# Completing a square for each off-diagonal term: 4 electrons in 4 orbitals of [HC≡C···CH₃···SH]⁻ with C1 1.56 Å from C5 and 3.99 Å from S

The reacting complex [HC≡C···CH₃···SH]⁻, with C1 1.56 Å from C5 and 3.99 Å from S, in a straight line. Bond lengths in Å: S–H9 1.33. We keep 4 electrons in 4 localized RHF/6-31G* orbitals, and freeze the other 36. Filled in the mean field: 1 = σ(S–H9), 2 = p(S). Empty: 3 = σ*(C1–C5), 4 = σ*(S–H9).

H = Σ h_pq E_pq + ½ Σ (pq|rs) (E_pq E_rs − δ_qr E_ps), where E_pq = a†_p↑ a_q↑ + a†_p↓ a_q↓. It is defined by these rounded integrals, in units of 10 millihartree, with h_pq = h_qp and (pq|rs) = (qp|rs) = (rs|pq). Any others are zero.
h11 = −177, h22 = −124, h33 = 22, h44 = −102, h14 = −6, h23 = −3
(11|11) = 62, (11|22) = 37, (11|33) = 12, (11|44) = 54, (22|22) = 43, (22|33) = 12, (22|44) = 37, (33|33) = 64, (33|44) = 12, (44|44) = 52
(12|12) = 2, (14|14) = 13, (24|24) = 2
(11|14) = −5, (11|23) = 1, (22|14) = 6, (22|23) = 1, (33|23) = −1, (44|14) = −4, (44|23) = 1
(12|24) = 2

Proved bounds are rounded outwards, the gaps between them come from the printed numbers, and a number after “at most” is rounded up. Means, estimates and other approximate numbers below are rounded one at a time, so a list of them can miss its exact total in the last digit, and one that shows as zero may just be small. The bounds and gains that are used to compare choices come from unrounded coefficients, so a proof with rounded ones can differ from them. Choices that are combined are tuned again together, so their gains do not simply add.

The aim is to bound the lowest energy E with two up and two down electrons from below, by using the Cauchy–Schwarz inequality to trade every term that moves electrons for terms that only count them.

## A trial state

H is small enough to diagonalize numerically, so we use the ground state and its energy to choose a short trial state, allowing up to nine configurations and 30 determinants in all. For an upper bound, mix these configurations, where |2200⟩ means a†_1↑ a†_1↓ a†_2↑ a†_2↓ acting on the vacuum, and so on:
φ1 = |2200⟩
φ2 = |0202⟩
φ3 = |2002⟩
The determinant |2200⟩ has the energy −2·177 − 2·124 + 62 + 43 + 4·37 − 2·2 = −353. By the Slater–Condon rules, the lower triangle of ⟨φi|H + 353|φj⟩ is
φ1: 0
φ2: 13, 140
φ3: 2, 2, 99
Take ψ = 50 φ1 − 5 φ2 − φ3. Then ⟨ψ|H + 353|ψ⟩ = −3081 and ⟨ψ|ψ⟩ = 2526, so E ≤ −353 − 3081/2526 ≤ −354.21.

## The terms to pay for

Write a1 = a_1↑ and b1 = a_1↓, x1 = a1†a1 and y1 = b1†b1 for their occupations, x1′ = 1 − x1, and so on. Let D be the part of H that is diagonal in these occupations. The ground state can be taken even or odd under reversing all spins. Then a term and its mirror image have the same mean, so we add their coefficients, and we average over each determinant and its mirror image. Measured from −353, D has the values
|2200⟩ 0, |2↑0↓⟩ 39, |2↑↓0⟩ 67, |↑20↓⟩ 67, |2002⟩ 99, |↑2↓0⟩ 101, |↑↓02⟩ 104, |20↑↓⟩ 112, |↑↓↓↑⟩ 123, |↑↓↑↓⟩ 134, |↑↑↓↓⟩ 134, |0202⟩ 140, |02↑↓⟩ 176, |↑0↓2⟩ 177, |0↑↓2⟩ 207, |2020⟩ 217, |↑↓20⟩ 245, |↑02↓⟩ 284, |0220⟩ 304, |0↑2↓⟩ 320, |0022⟩ 357

The amplitude of a single hop can depend on the other occupations. Wherever the hop can act, we can rewrite it by using x + x′ = 1 and the fixed numbers of electrons: the x add up to 2 and the y add up to 2. We choose the form whose pieces will be cheapest, which usually means factors that are rarely 1 in ψ:
a3†a2: −6 + 2 x1 + 2 y1 + 2 y2 − 2 y3 + 2 x4 + 2 y4 becomes −4 y3
a4†a1: −12 − 10 y1 + 8 x2 + 12 y2 − 8 y4 becomes −2 y1 − 8 x2′ − 20 y2′ + 8 y3

The rest of H is then Σ t (X + X†), with these terms.

| term | X | t | 2t ⟨X⟩ in ψ |
| --- | --- | --- | --- |
| 1 | a1†b2†b1a2 | 2 | 0.00 |
| 2 | a1†b4†b2a2 | 4 | 0.00 |
| 3 | a1†b4†b1a4 | 13 | 0.00 |
| 4 | a2†b2†b1a1 | 2 | 0.01 |
| 5 | a2†b4†b2a1 | 4 | 0.00 |
| 6 | a2†b4†b2a4 | 2 | 0.00 |
| 7 | a4†b4†b1a1 | 13 | −2.57 |
| 8 | a4†b4†b2a2 | 2 | −0.08 |
| 9 | y3a3†a2 | −4 | 0.00 |
| 10 | y1a4†a1 | −2 | 0.00 |
| 11 | x2′a4†a1 | −8 | 0.00 |
| 12 | y2′a4†a1 | −20 | 0.00 |
| 13 | y3a4†a1 | 8 | 0.00 |

## Choosing how to factor each term

If X = ±A†B, and α and β are positive with αβ ≥ t², then
α A†A + β B†B + t (X + X†) = (αA ± tB)†(αA ± tB)/α + (β − t²/α) B†B ≥ 0.
So the term can be traded for −α A†A − β B†B, which is diagonal. In a state where these two have the means p and q, the best ratio is α/β = q/p, and the trade costs 2|t| √(pq). We want the factoring with the smallest pq, among those with at most two fermion operators in each factor. To estimate p and q, use ψ, adding 0.001 to the probability of every determinant, without normalizing again, so that none is free.

Term 3, a1†b4†b1a4:
(b4a1)†(b1a4): ⟨x1y4⟩ ≈ 0.0094 and ⟨x4y1⟩ ≈ 0.0094, which costs about 0.24
−(b1†a1)†(b4†a4): ⟨x1y1′⟩ ≈ 0.009 and ⟨x4y4′⟩ ≈ 0.009, which costs about 0.23
(a4†a1)†(b4†b1): ⟨x1x4′⟩ ≈ 1.0017 and ⟨y1y4′⟩ ≈ 1.0017, which costs about 26.04
(b1†b4)†(a1†a4): ⟨y1′y4⟩ ≈ 0.022 and ⟨x1′x4⟩ ≈ 0.022, which costs about 0.57
−(a4†b4)†(a1†b1): ⟨x4′y4⟩ ≈ 0.009 and ⟨x1′y1⟩ ≈ 0.009, which costs about 0.23
(a4†b1†)†(a1†b4†): ⟨x4′y1′⟩ ≈ 0.009 and ⟨x1′y4′⟩ ≈ 0.009, which costs about 0.23
Take −(b1†a1)†(b4†a4).

Term 7, a4†b4†b1a1:
(b4a4)†(b1a1): ⟨x4y4⟩ ≈ 0.0193 and ⟨x1y1⟩ ≈ 0.9991, which costs about 3.61
−(b1†a4)†(b4†a1): ⟨x4y1′⟩ ≈ 0.0189 and ⟨x1y4′⟩ ≈ 0.9987, which costs about 3.57
(a1†a4)†(b4†b1): ⟨x1′x4⟩ ≈ 0.0219 and ⟨y1y4′⟩ ≈ 1.0017, which costs about 3.85
(b1†b4)†(a4†a1): ⟨y1′y4⟩ ≈ 0.0219 and ⟨x1x4′⟩ ≈ 1.0017, which costs about 3.85
−(a1†b4)†(a4†b1): ⟨x1′y4⟩ ≈ 0.0189 and ⟨x4′y1⟩ ≈ 0.9987, which costs about 3.57
(a1†b1†)†(a4†b4†): ⟨x1′y1′⟩ ≈ 0.0189 and ⟨x4′y4′⟩ ≈ 0.9987, which costs about 3.57
Take −(b1†a4)†(b4†a1).

Term 10, y1a4†a1:
(b1a4)†(b1a1): ⟨x4y1⟩ ≈ 0.0094 and ⟨x1y1⟩ ≈ 0.9991, which costs about 0.39
−(a1†b1)†(a4†b1): ⟨x1′y1⟩ ≈ 0.009 and ⟨x4′y1⟩ ≈ 0.999, which costs about 0.38
(y1)†(a4†a1): ⟨y1⟩ ≈ 1.008 and ⟨x1x4′⟩ ≈ 1.002, which costs about 4.02
(a1†a4)†(y1): ⟨x1′x4⟩ ≈ 0.0219 and ⟨y1⟩ ≈ 1.0081, which costs about 0.59
Take −(a1†b1)†(a4†b1).

Term 12, y2′a4†a1:
(b2†a4)†(b2†a1): ⟨x4y2′⟩ ≈ 0.0094 and ⟨x1y2′⟩ ≈ 0.0094, which costs about 0.38
−(a1†b2†)†(a4†b2†): ⟨x1′y2′⟩ ≈ 0.009 and ⟨x4′y2′⟩ ≈ 0.009, which costs about 0.36
(y2′)†(a4†a1): ⟨y2′⟩ ≈ 0.0184 and ⟨x1x4′⟩ ≈ 1.0017, which costs about 5.43
(a1†a4)†(y2′): ⟨x1′x4⟩ ≈ 0.022 and ⟨y2′⟩ ≈ 0.018, which costs about 0.80
Take −(a1†b2†)†(a4†b2†).

## Balancing the squares

Factor the other terms by the same rule. The bound will be the lowest value of what is left of D, so no determinant may be lowered too far. Each proof is tuned with a small margin for rounding and a slight preference for small α and β, which can lower its bound a little. With the ratios that suit ψ, |2200⟩ would be left at about −2.2. Shifting the ratios numerically, to make the lowest value as high as possible, gives these.

| term | t | X | α A†A | β B†B | slack in ψ |
| --- | --- | --- | --- | --- | --- |
| 1 | 2 | −(b1†a1)†(b2†a2) | 2 x1y1′ | 2 x2y2′ | 0.00 |
| 2 | 4 | (a2†b2†)†(a1†b4†) | 4 x2′y2′ | 4 x1′y4′ | 0.00 |
| 3 | 13 | −(b1†a1)†(b4†a4) | 10.06 x1y1′ | 16.8 x4y4′ | 0.00 |
| 4 | 2 | −(b1†a2)†(b2†a1) | 2 x2y1′ | 2 x1y2′ | 0.03 |
| 5 | 4 | (a1†b2†)†(a2†b4†) | 3.09 x1′y2′ | 5.18 x2′y4′ | 0.00 |
| 6 | 2 | −(b2†a2)†(b4†a4) | 1.55 x2y2′ | 2.59 x4y4′ | 0.00 |
| 7 | 13 | −(b1†a4)†(b4†a1) | 126 x4y1′ | 1.35 x1y4′ | 0.01 |
| 8 | 2 | −(b2†a4)†(b4†a2) | 30 x4y2′ | 0.14 x2y4′ | 0.07 |
| 9 | −4 | (b3a3)†(b3a2) | 4 x3y3 | 4 x2y3 | 0.00 |
| 10 | −2 | −(a1†b1)†(a4†b1) | 19 x1′y1 | 0.22 x4′y1 | 0.22 |
| 11 | −8 | (a1†a2†)†(a2†a4†) | 8 x1′x2′ | 8 x2′x4′ | 0.00 |
| 12 | −20 | −(a1†b2†)†(a4†b2†) | 15.45 x1′y2′ | 25.9 x4′y2′ | 0.00 |
| 13 | 8 | (b3a4)†(b3a1) | 8 x4y3 | 8 x1y3 | 0.00 |

What is left of D is
|2200⟩ −1.71, |2↑0↓⟩ 10.205, |2↑↓0⟩ 37.045, |↑20↓⟩ 38.705, |2002⟩ 63, |↑2↓0⟩ 75.545, |↑↓02⟩ −0.575, |20↑↓⟩ 52.98, |↑↓↓↑⟩ −0.595, |↑↓↑↓⟩ 70.66, |↑↑↓↓⟩ 77.46, |0202⟩ 12, |02↑↓⟩ 93.235, |↑0↓2⟩ 42.2, |0↑↓2⟩ 43.955, |2020⟩ 158.35, |↑↓20⟩ 186.03, |↑02↓⟩ 191.965, |0220⟩ 289.86, |0↑2↓⟩ 203.72, |0022⟩ 158.46
Its lowest value gives E ≥ −353 − 1.71 = −354.71. That is at most 0.50 below the upper bound. The slacks in the table account for 0.33, and determinants that are left above the lowest for 0.16. Rounding accounts for the remaining 0.01.

## Looking for better squares

No ratios can do much better with these squares, because they can't rule out a mixture of determinants with about these probabilities, each including its mirror image, in which the terms lower the energy by as much as the squares allow:
|2200⟩ 0.979, |↑↓02⟩ 0.0085, |↑↓↓↑⟩ 0.012
These are rounded, and any under 0.000001 are left out, so they may not add up to exactly 1.

A new square can help only if it rules that mixture out.
- Another factoring can help only if its pq is smaller for the mixture.
- Putting 1 = a†a + aa† between A† and B, for any spin orbital, gives factors with one more fermion operator, which lower fewer determinants.
- A square of two products lets its term lower the energy, whatever its sign in ψ. If the term doesn't really lower the energy, add a third product that cancels the other two on ψ. Its cross terms change other terms' coefficients.

For each term, we scan all the other factorings, and all the ways to insert 1 just once in its present factoring, to find which cost least for the mixture. We also scan the terms' factors for a third product that cancels well. The candidates are the most promising few of each kind, judged by their costs and by the terms' signs in ψ.

With the best unrounded ratios, the squares so far give about −354.66. Here are the candidates that the scan picks, with costs from the unrounded probabilities, and each with the rise from that when all the ratios are balanced again (computed, not proved).
1. Factor some of term 7 as (a1†b1†)†(a4†b4†). Its cost for the mixture goes from 2.61 to 0.00. Rise: 0.37.
2. Insert x1 + x1′ in term 7, for (a1†b1†a4)†(x1b4†). Its cost for the mixture goes from 2.61 to 0.00. Rise: 0.37.
3. Insert y2 + y2′ in term 10, for −(a1†b2b1)†(a4†b2b1) − (a1†b2†b1)†(a4†b2†b1). Its cost for the mixture goes from 0.40 to 0.03. Rise: 0.31.
4. Factor some of term 12 as (b2†a4)†(b2†a1). Its cost for the mixture goes from 0.31 to 0.00. Rise: 0.11.
5. Insert x1 + x1′ in term 12, for −(x1′b2†)†(a4†b2†a1). Its cost for the mixture goes from 0.31 to 0.00. Rise: 0.11.
We add them in turn, largest rise first, and keep up to four that each gain more than 0.03 plus 6% of the gap to the upper bound, both alone and on top of those already kept. If together they close less than 15% of that gap, we keep none.
Take candidate 1, for a bound of about −354.29.

We scan again, and try five candidates, but none raises the bound by as much as 0.01 (computed, not proved).

## The improved proof

| term | t | X | α A†A | β B†B | slack in ψ |
| --- | --- | --- | --- | --- | --- |
| 1 | 2 | −(b1†a1)†(b2†a2) | 1.93 x1y1′ | 2.08 x2y2′ | 0.00 |
| 2 | 4 | (a2†b2†)†(a1†b4†) | 3.04 x2′y2′ | 5.28 x1′y4′ | 0.00 |
| 3 | 13 | −(b1†a1)†(b4†a4) | 8.29 x1y1′ | 20.4 x4y4′ | 0.00 |
| 4 | 2 | −(b1†a2)†(b2†a1) | 0.4 x2y1′ | 10 x1y2′ | 0.02 |
| 5 | 4 | (a1†b2†)†(a2†b4†) | 2.27 x1′y2′ | 7.07 x2′y4′ | 0.00 |
| 6 | 2 | −(b2†a2)†(b4†a4) | 1.33 x2y2′ | 3.02 x4y4′ | 0.00 |
| 7 | 13 | (a1†b1†)†(a4†b4†) | 140 x1′y1′ | 1.21 x4′y4′ | 0.01 |
| 8 | 2 | −(b2†a4)†(b4†a2) | 85 x4y2′ | 0.05 x2y4′ | 0.00 |
| 9 | −4 | (b3a3)†(b3a2) | 4 x3y3 | 4 x2y3 | 0.00 |
| 10 | −2 | −(a1†b1)†(a4†b1) | 96 x1′y1 | 0.05 x4′y1 | 0.05 |
| 11 | −8 | (a1†a2†)†(a2†a4†) | 8 x1′x2′ | 8 x2′x4′ | 0.00 |
| 12 | −20 | −(a1†b2†)†(a4†b2†) | 11.34 x1′y2′ | 35.3 x4′y2′ | 0.00 |
| 13 | 8 | (b3a4)†(b3a1) | 8 x4y3 | 8 x1y3 | 0.00 |

What is left of D is
|2200⟩ −1.31, |2↑0↓⟩ −0.625, |2↑↓0⟩ 27.825, |↑20↓⟩ −0.685, |2002⟩ 0.96, |↑2↓0⟩ 37.765, |↑↓02⟩ −0.12, |20↑↓⟩ 11.54, |↑↓↓↑⟩ 20.46, |↑↓↑↓⟩ 5.505, |↑↑↓↓⟩ 28.45, |0202⟩ −0.4, |02↑↓⟩ 15.225, |↑0↓2⟩ 12.045, |0↑↓2⟩ 5.79, |2020⟩ 140.33, |↑↓20⟩ 144.295, |↑02↓⟩ 118.01, |0220⟩ 149.06, |0↑2↓⟩ 121.755, |0022⟩ 95.35
Its lowest value gives E ≥ −353 − 1.31 = −354.31. That is at most 0.10 below the upper bound. The slacks in the table account for 0.08, and determinants that are left above the lowest for 0.01. Rounding accounts for the remaining 0.01.

## Result

So −354.31 ≤ E ≤ −354.21 is proved for this Hamiltonian. The window is 0.10 wide (about 1.0 millihartree), against the 1.21 by which the upper bound lies below the lowest determinant. Diagonalizing in floating point gives E ≈ −354.25, which isn't part of the proof.

# The same method for 4 electrons in 4 orbitals of [HC≡C···CH₃···SH]⁻ with C1 1.93 Å from C5 and 2.22 Å from S

The reacting complex [HC≡C···CH₃···SH]⁻, with C1 1.93 Å from C5 and 2.22 Å from S, in a straight line. Bond lengths in Å: S–H9 1.33. We keep 4 electrons in 4 localized RHF/6-31G* orbitals, and freeze the other 36. Filled in the mean field: 1 = σ(S–H9), 2 = σ(C1–S). Empty: 3 = σ*(C5–C1–S), 4 = σ*(S–H9). Only the repulsion integrals that round to at least 40 millihartree in size are kept, and the mean field of the others is included in h.

H = Σ h_pq E_pq + ½ Σ (pq|rs) (E_pq E_rs − δ_qr E_ps), where E_pq = a†_p↑ a_q↑ + a†_p↓ a_q↓. It is defined by these rounded integrals, in units of 10 millihartree, with h_pq = h_qp and (pq|rs) = (qp|rs) = (rs|pq). Any others are zero.
h11 = −183, h22 = −148, h33 = −53, h44 = −108, h12 = −10, h14 = −8, h23 = 17, h34 = −1
(11|11) = 62, (11|22) = 37, (11|33) = 22, (11|44) = 54, (22|22) = 50, (22|33) = 33, (22|44) = 37, (33|33) = 53, (33|44) = 22, (44|44) = 52
(14|14) = 13, (23|23) = 6
(11|14) = −5, (11|23) = −6, (22|14) = 7, (22|23) = −5, (33|23) = 8, (44|14) = −5, (44|23) = −6

The aim is to bound the lowest energy E with two up and two down electrons from below, by using the Cauchy–Schwarz inequality to trade every term that moves electrons for terms that only count them.

## A trial state

H is small enough to diagonalize numerically, so we use the ground state and its energy to choose a short trial state, allowing up to nine configurations and 30 determinants in all. For an upper bound, mix these configurations, where |↑20↓⟩ means a†_1↑ a†_2↑ a†_2↓ a†_4↓ acting on the vacuum, and so on:
φ1 = |2200⟩
φ2 = |0202⟩
φ3 = |2020⟩
φ4 = |↑20↓⟩ − |↓20↑⟩
φ5 = |↑↓02⟩ − |↓↑02⟩
The determinant |2200⟩ has the energy −2·183 − 2·148 + 62 + 50 + 4·37 = −402. By the Slater–Condon rules, the lower triangle of ⟨φi|H + 402|φj⟩ is
φ1: 0
φ2: 13, 140
φ3: 6, 0, 133
φ4: 2, 2, 0, 160
φ5: 0, −20, 0, 0, 226
Take ψ = 100 φ1 − 9 φ2 − 4 φ3 − φ4 − φ5. Then ⟨ψ|H + 402|ψ⟩ = −15070 and ⟨ψ|ψ⟩ = 10101, so E ≤ −402 − 15070/10101 ≤ −403.49.

## The terms to pay for

The ground state can be taken even or odd under reversing all spins. Then a term and its mirror image have the same mean, so we add their coefficients, and we average over each determinant and its mirror image. Measured from −402, D has the values
|2200⟩ 0, |2↑↓0⟩ 48, |2↑0↓⟩ 48, |↑20↓⟩ 67, |↑2↓0⟩ 76, |↑↓↓↑⟩ 96, |20↑↓⟩ 98, |↑↓02⟩ 113, |↑↓↑↓⟩ 115, |↑↑↓↓⟩ 115, |2002⟩ 124, |2020⟩ 133, |0202⟩ 140, |02↑↓⟩ 151, |↑↓20⟩ 159, |↑0↓2⟩ 163, |0↑↓2⟩ 188, |↑02↓⟩ 200, |0220⟩ 223, |0↑2↓⟩ 234, |0022⟩ 273

The amplitude of a single hop can depend on the other occupations. Wherever the hop can act, we can rewrite it by using x + x′ = 1 and the fixed numbers of electrons: the x add up to 2 and the y add up to 2. We choose the form whose pieces will be cheapest, which usually means factors that are rarely 1 in ψ:
a2†a1: −20 becomes −20 x3′ − 20 x3
a3†a2: 34 − 12 x1 − 12 y1 − 10 y2 + 16 y3 − 12 x4 − 12 y4 becomes −2 y2′ + 28 y3
a4†a1: −16 − 10 y1 + 14 x2 + 14 y2 − 10 y4 becomes 2 y1′ − 14 x2′ − 22 y2′ + 8 y3 + 2 y4′
a4†a3: −2 becomes −2 x1′ − 2 x1

The rest of H is then Σ t (X + X†), with these terms.

| term | X | t | 2t ⟨X⟩ in ψ |
| --- | --- | --- | --- |
| 1 | a1†b4†b1a4 | 13 | 0.00 |
| 2 | a2†b3†b2a3 | 6 | 0.00 |
| 3 | a3†b3†b2a2 | 6 | −0.48 |
| 4 | a4†b4†b1a1 | 13 | −2.32 |
| 5 | x3a2†a1 | −20 | 0.00 |
| 6 | x3′a2†a1 | −20 | −0.04 |
| 7 | y2′a3†a2 | −2 | 0.00 |
| 8 | y3a3†a2 | 28 | 0.00 |
| 9 | y1′a4†a1 | 2 | 0.00 |
| 10 | x2′a4†a1 | −14 | 0.00 |
| 11 | y2′a4†a1 | −22 | 0.00 |
| 12 | y3a4†a1 | 8 | 0.00 |
| 13 | y4′a4†a1 | 2 | −0.04 |
| 14 | x1a4†a3 | −2 | 0.00 |
| 15 | x1′a4†a3 | −2 | 0.00 |

## Choosing how to factor each term

Term 1, a1†b4†b1a4:
(b4a1)†(b1a4): ⟨x1y4⟩ ≈ 0.0092 and ⟨x4y1⟩ ≈ 0.0092, which costs about 0.24
−(b1†a1)†(b4†a4): ⟨x1y1′⟩ ≈ 0.0092 and ⟨x4y4′⟩ ≈ 0.0091, which costs about 0.24
(a4†a1)†(b4†b1): ⟨x1x4′⟩ ≈ 1.004 and ⟨y1y4′⟩ ≈ 1.004, which costs about 26.10
(b1†b4)†(a1†a4): ⟨y1′y4⟩ ≈ 0.0202 and ⟨x1′x4⟩ ≈ 0.0202, which costs about 0.53
−(a4†b4)†(a1†b1): ⟨x4′y4⟩ ≈ 0.0091 and ⟨x1′y1⟩ ≈ 0.0092, which costs about 0.24
(a4†b1†)†(a1†b4†): ⟨x4′y1′⟩ ≈ 0.0091 and ⟨x1′y4′⟩ ≈ 0.0091, which costs about 0.24
Take (a4†b1†)†(a1†b4†).

Term 4, a4†b4†b1a1:
(b4a4)†(b1a1): ⟨x4y4⟩ ≈ 0.0172 and ⟨x1y1⟩ ≈ 1.0006, which costs about 3.41
−(b1†a4)†(b4†a1): ⟨x4y1′⟩ ≈ 0.0171 and ⟨x1y4′⟩ ≈ 1.0006, which costs about 3.40
(a1†a4)†(b4†b1): ⟨x1′x4⟩ ≈ 0.0202 and ⟨y1y4′⟩ ≈ 1.0037, which costs about 3.70
(b1†b4)†(a4†a1): ⟨y1′y4⟩ ≈ 0.0202 and ⟨x1x4′⟩ ≈ 1.0037, which costs about 3.70
−(a1†b4)†(a4†b1): ⟨x1′y4⟩ ≈ 0.0171 and ⟨x4′y1⟩ ≈ 1.0006, which costs about 3.40
(a1†b1†)†(a4†b4†): ⟨x1′y1′⟩ ≈ 0.017 and ⟨x4′y4′⟩ ≈ 1.001, which costs about 3.39
Take (a1†b1†)†(a4†b4†).

Term 8, y3a3†a2:
(b3a3)†(b3a2): ⟨x3y3⟩ ≈ 0.0106 and ⟨x2y3⟩ ≈ 0.0090, which costs about 0.55
−(a2†b3)†(a3†b3): ⟨x2′y3⟩ ≈ 0.0106 and ⟨x3′y3⟩ ≈ 0.0090, which costs about 0.55
(y3)†(a3†a2): ⟨y3⟩ ≈ 0.0196 and ⟨x2x3′⟩ ≈ 1.0103, which costs about 7.88
(a2†a3)†(y3): ⟨x2′x3⟩ ≈ 0.0136 and ⟨y3⟩ ≈ 0.0196, which costs about 0.91
Take (b3a3)†(b3a2).

Term 11, y2′a4†a1:
(b2†a4)†(b2†a1): ⟨x4y2′⟩ ≈ 0.0091 and ⟨x1y2′⟩ ≈ 0.0106, which costs about 0.43
−(a1†b2†)†(a4†b2†): ⟨x1′y2′⟩ ≈ 0.0091 and ⟨x4′y2′⟩ ≈ 0.0106, which costs about 0.43
(y2′)†(a4†a1): ⟨y2′⟩ ≈ 0.01968 and ⟨x1x4′⟩ ≈ 1.00368, which costs about 6.18
(a1†a4)†(y2′): ⟨x1′x4⟩ ≈ 0.020 and ⟨y2′⟩ ≈ 0.020, which costs about 0.88
Take (b2†a4)†(b2†a1).

## Balancing the squares

Factor the other terms by the same rule. With the ratios that suit ψ, |0220⟩ would be left at about −61.5. Shifting the ratios numerically, to make the lowest value as high as possible, gives these.

| term | t | X | α A†A | β B†B | slack in ψ |
| --- | --- | --- | --- | --- | --- |
| 1 | 13 | (a4†b1†)†(a1†b4†) | 13 x4′y1′ | 13 x1′y4′ | 0.01 |
| 2 | 6 | (b3a2)†(b2a3) | 6 x2y3 | 6 x3y2 | 0.00 |
| 3 | 6 | (b3a3)†(b2a2) | 36.9 x3y3 | 0.98 x2y2 | 0.56 |
| 4 | 13 | (a1†b1†)†(a4†b4†) | 76.7 x1′y1′ | 2.21 x4′y4′ | 0.49 |
| 5 | −20 | (a3a2)†(a3a1) | 9.96 x2x3 | 40.2 x1x3 | 0.06 |
| 6 | −20 | −(a1†a3†)†(a2†a3†) | 16.67 x1′x3′ | 24 x2′x3′ | 0.10 |
| 7 | −2 | (b2†a3)†(b2†a2) | 4.02 x3y2′ | x2y2′ | 0.01 |
| 8 | 28 | (b3a3)†(b3a2) | 31.2 x3y3 | 25.13 x2y3 | 0.05 |
| 9 | 2 | −(a1†b1†)†(a4†b1†) | 1.96 x1′y1′ | 2.05 x4′y1′ | 0.02 |
| 10 | −14 | (a1†a2†)†(a2†a4†) | 50.9 x1′x2′ | 3.86 x2′x4′ | 0.01 |
| 11 | −22 | (b2†a4)†(b2†a1) | 52.1 x4y2′ | 9.29 x1y2′ | 0.02 |
| 12 | 8 | (b3a4)†(b3a1) | 11.7 x4y3 | 5.48 x1y3 | 0.01 |
| 13 | 2 | (b4†a4)†(b4†a1) | 36 x4y4′ | 0.12 x1y4′ | 0.08 |
| 14 | −2 | (a4a1)†(a3a1) | 4.93 x1x4 | 0.82 x1x3 | 0.00 |
| 15 | −2 | −(a1†a3†)†(a1†a4†) | 8.2 x1′x3′ | 0.49 x1′x4′ | 0.07 |

What is left of D is
|2200⟩ −3.31, |2↑↓0⟩ −3.22, |2↑0↓⟩ 10.33, |↑20↓⟩ 21.56, |↑2↓0⟩ 32.195, |↑↓↓↑⟩ 47.15, |20↑↓⟩ −2.905, |↑↓02⟩ 59.55, |↑↓↑↓⟩ −2.865, |↑↑↓↓⟩ 31.075, |2002⟩ 33.68, |2020⟩ −1.1, |0202⟩ 35.49, |02↑↓⟩ −2.74, |↑↓20⟩ 23.125, |↑0↓2⟩ 55.74, |0↑↓2⟩ 20.49, |↑02↓⟩ 8.68, |0220⟩ −2.58, |0↑2↓⟩ −2.385, |0022⟩ 7.52
Its lowest value gives E ≥ −402 − 3.31 = −405.31. That is at most 1.82 below the upper bound. The slacks in the table account for 1.49, and determinants that are left above the lowest for 0.33.

## Looking for better squares

No ratios can do much better with these squares, because they can't rule out a mixture of determinants with about these probabilities, each including its mirror image, in which the terms lower the energy by as much as the squares allow:
|2200⟩ 0.959, |2↑↓0⟩ 0.010, |20↑↓⟩ 0.0020, |↑↓↑↓⟩ 0.00050, |02↑↓⟩ 0.0025, |0220⟩ 0.025, |0↑2↓⟩ 0.00097
These are rounded, and any under 0.000001 are left out, so they may not add up to exactly 1.

With the best unrounded ratios, the squares so far give about −405.27. Here are the candidates that the scan picks, with costs from the unrounded probabilities, and each with the rise from that when all the ratios are balanced again (computed, not proved).
1. Square a4†b1† + a1†b4† + 0.22 a1†b1† for term 1. That term's full cost for the mixture is 0.69, and it contributes 0.00 in ψ. Rise: 0.00.
2. Factor some of term 3 as −(b2†a3)†(b3†a2). Its cost for the mixture goes from 1.91 to 0.46. Rise: 0.49.
3. Insert x2 + x2′ in term 3, for −(a2†b3a3)†(x2b2). Its cost for the mixture goes from 1.91 to 0.26. Rise: 0.57.
4. Factor some of term 4 as (b4a4)†(b1a1). Its cost for the mixture goes from 4.35 to 0.00. Rise: 1.05.
5. Insert x4 + x4′ in term 4, for (a1†b1†a4)†(x4′b4†). Its cost for the mixture goes from 4.35 to 1.07. Rise: 1.27.
6. Insert x2 + x2′ in term 8, for −(a2†b3a3)†(x2b3). Its cost for the mixture goes from 1.60 to 0.22. Rise: 0.51.
7. Square a1†b1† − a4†b1† + 0.1 a4†b4† for term 9. That term's full cost for the mixture is 0.11, and it contributes 0.00 in ψ. Rise: 0.07.
Take candidate 5, for a bound of about −404.00.

We scan again, and try seven candidates, but none adds enough to keep. The best would raise the bound by about 0.05 (computed, not proved).

## The improved proof

| term | t | X | α A†A | β B†B | slack in ψ |
| --- | --- | --- | --- | --- | --- |
| 1 | 13 | (a4†b1†)†(a1†b4†) | 13 x4′y1′ | 13 x1′y4′ | 0.01 |
| 2 | 6 | (b3a2)†(b2a3) | 6 x2y3 | 6 x3y2 | 0.00 |
| 3 | 6 | (b3a3)†(b2a2) | 60 x3y3 | 0.6 x2y2 | 0.22 |
| 4 | 13 | (a1†b1†a4)†(x4′b4†) | 129 x1′x4y1′ | 1.32 x4′y4′ | 0.03 |
| 5 | −20 | (a3a2)†(a3a1) | 30.9 x2x3 | 12.95 x1x3 | 0.02 |
| 6 | −20 | −(a1†a3†)†(a2†a3†) | 8.99 x1′x3′ | 44.5 x2′x3′ | 0.04 |
| 7 | −2 | (b2†a3)†(b2†a2) | 2 x3y2′ | 2.01 x2y2′ | 0.00 |
| 8 | 28 | (b3a3)†(b3a2) | 22.6 x3y3 | 34.7 x2y3 | 0.04 |
| 9 | 2 | −(a1†b1†)†(a4†b1†) | 0.91 x1′y1′ | 4.44 x4′y1′ | 0.01 |
| 10 | −14 | (a1†a2†)†(a2†a4†) | 15 x1′x2′ | 13.07 x2′x4′ | 0.02 |
| 11 | −22 | (b2†a4)†(b2†a1) | 34.7 x4y2′ | 13.95 x1y2′ | 0.03 |
| 12 | 8 | (b3a4)†(b3a1) | 8.62 x4y3 | 7.43 x1y3 | 0.01 |
| 13 | 2 | (b4†a4)†(b4†a1) | 34 x4y4′ | 0.12 x1y4′ | 0.08 |
| 14 | −2 | (a4a1)†(a3a1) | 4.91 x1x4 | 0.82 x1x3 | 0.00 |
| 15 | −2 | −(a1†a3†)†(a1†a4†) | 1.43 x1′x3′ | 2.8 x1′x4′ | 0.01 |

What is left of D is
|2200⟩ −2.04, |2↑↓0⟩ −1.905, |2↑0↓⟩ −1.745, |↑20↓⟩ 28.97, |↑2↓0⟩ 14.885, |↑↓↓↑⟩ 27.355, |20↑↓⟩ 2.49, |↑↓02⟩ 64.73, |↑↓↑↓⟩ 18.135, |↑↑↓↓⟩ 40.235, |2002⟩ 25.94, |2020⟩ −1.26, |0202⟩ −0.93, |02↑↓⟩ 3.05, |↑↓20⟩ 0.46, |↑0↓2⟩ 80.095, |0↑↓2⟩ −0.635, |↑02↓⟩ 29.91, |0220⟩ 26.73, |0↑2↓⟩ −0.245, |0022⟩ 0.17
Its lowest value gives E ≥ −402 − 2.04 = −404.04. That is at most 0.55 below the upper bound. The slacks in the table account for 0.52, and determinants that are left above the lowest for 0.03.

## Result

So −404.04 ≤ E ≤ −403.49 is proved for this Hamiltonian. The window is 0.55 wide (about 5.5 millihartree), against the 1.49 by which the upper bound lies below the lowest determinant. Diagonalizing in floating point gives E ≈ −403.52, which isn't part of the proof.